Slicing a valley into transverse oscillators

A particle in two dimensions has H = −∇² + V with V = 4x⁴ − x³/2 + (3x² + 1)²(y − x/4)² (ħ²/2m = 1). E₀ is its lowest energy. Bound E₀ from below by solving for y at fixed x, and from above by a trial state.

Bounds are rounded outwards (lower ones down, upper ones up). Gaps and percentages come from the rounded numbers as printed.

At fixed x the y oscillator has energy at least 3x² + 1. So E₀ is at least the lowest level of a particle on the line, for which now V = 4x⁴ − x³/2 + 3x² + 1. For real W(x), integrating ‖ψ′ + Wψ‖² by parts gives H = A†A + U, with A = d/dx + W and U = V + W′ − W². As A†A ≥ 0, E₀ ≥ inf U, and a number lies under U if the difference can be written with no negative term.

With W = ax, U = 4x⁴ − x³/2 + (3 − a²)x² + a + 1, and inf U is largest near a = 2.13. For W = 2x,
  W′ = 2 and W² = 4x²
  U = 4x⁴ − x³/2 − x² + 3
  U − 29/10 = 4x⁴ − x³/2 − x² + 1/10 = 4(x² − x/16 − 3/20)² + (9/64)(x − 4/15)² + 7x²/160 ≥ 0
so E₀ ≥ 29/10 = 2.9.

Upper bound, in the plane. Under ψ², let x and y − κx/4 be independent Gaussians with variances α and β, and means x₀ and 0. The Gaussian has ⟨H⟩ = 1/(4α) + 1/(4β) + κ²/(64β) + 4x₀⁴ − x₀³/2 + 24x₀²α − 3x₀α/2 + 12α² + β(9x₀⁴ + 54x₀²α + 6x₀² + 27α² + 6α + 1) + (1 − κ)²(9x₀⁶/16 + 135x₀⁴α/16 + 3x₀⁴/8 + 405x₀²α²/16 + 9x₀²α/4 + 135α³/16 + x₀²/16 + 9α²/8 + α/16), and α = 1/6, β = 1/3, κ = 2/3 and x₀ = 0 give E₀ ≤ 3/2 + 3/4 + 1/48 + 1/3 + 11/12 + 31/3456 = 12199/3456 < 3.53.

So 2.90 ≤ E₀ ≤ 3.53, a gap of 18% of the zero-point energy (3.42). Numerically (uncertified) E₀ ≈ 3.415. On the same scale the lower bound misses it by 15%, and the upper by 3.4%. The problem on the line has its level near 3.299, so slicing causes 23% of the best lower bound's miss.